An electron outside a charged metal sphere

The sphere has radius a = 60 and charge 1, and the electron has ℓ = 4. At height z, with the centrifugal term included, v = 0.25/z − 0.25/(z + 120) − 40/(z + 60)² + 1/(z + 60). In atomic units H = −½ d²/dz² + V on the continuum z > 0, with a hard wall at 0 and V = −v. Enclose E, the lowest level.

Bounds are rounded outwards (lower ones down, upper ones up). Gaps and percentages come from the printed numbers.

Near 0, v ≈ 0.25/z + 1/288, and far out v ≈ 1/(z + 60) − 10/(z + 60)² + 108000/(z + 60)⁴.

The positive function ψ = z (z + 17)^(−0.0935) exp(−0.2445z) has
  Hψ/ψ = V − 0.029890125 + 0.25/z − 0.02836075/(z + 17) − 0.051121125/(z + 17)².
Interval arithmetic shows that this exceeds −0.0354 everywhere, so by Barta's theorem E does too.
Some values, each from the unrounded v:
z | z·v | V | Hψ/ψ
0.2 | 0.251 | −1.25 | −0.0352
0.6 | 0.252 | −0.420 | −0.0352
2 | 0.257 | −0.129 | −0.0352
3 | 0.261 | −0.0871 | −0.0352
5 | 0.270 | −0.0539 | −0.0352
6 | 0.274 | −0.0457 | −0.0352
9 | 0.287 | −0.0319 | −0.0352
20 | 0.339 | −0.0170 | −0.0352
30 | 0.385 | −0.0128 | −0.0350

Temple's E ≥ ⟨H⟩ − variance/(ρ − ⟨H⟩) needs a floor ρ under all but one level. Counting nodes in a staircase below V gives ρ = −0.0125. The trial φ = z exp(−0.25z) has Hφ = z (−0.03125)exp(−0.25z) + (V + 0.25/z)φ, so ⟨H⟩ ≈ 0.03125 − 0.06645 = −0.03520, the first term being kinetic, with variance 4.01e-8. Subtracting 4.01e-8/0.0227 gives E ≥ −0.03521.

Lehmann's and Ritz's bounds from z (1 + (α − 0.25)z)exp(−αz), with a geometric sequence of α chosen afresh in each row. The moments (uncertified) are Ritz's, and the variance is that of the mixture with the highest Temple bound. Gaps are relative to the binding at the best upper bound.
functions | first α | ratio | ⟨z⟩ | ⟨v⟩ | variance | lower | upper | gap/binding | seconds, given the α
1 | 0.25 | – | 6.00 | 0.0665 | 4.0e-8 | −0.0352035 | −0.0352016 | 5.4e-5 | 0.008
2 | 0.24 | 1.2 | 6.04 | 0.0661 | 1.1e-9 | −0.035202752 | −0.035202731 | 6.0e-7 | 0.01

So −0.035202752 ≤ E ≤ −0.035202731. Half of the variance comes from z < 7.8 with one function, and from z < 17 with 2. Relative to the binding energy, the earlier lower bound falls short of the best upper one by 0.56% (Barta). The state is bound by about 958 meV, 0.32 nm above the wall on average.

Some low levels:
level | lower | upper
1 | −0.035203 | −0.035202
2 | −0.012232 | −0.012231
3 | −0.007685 | −0.007684
4 | −0.005677 | −0.005676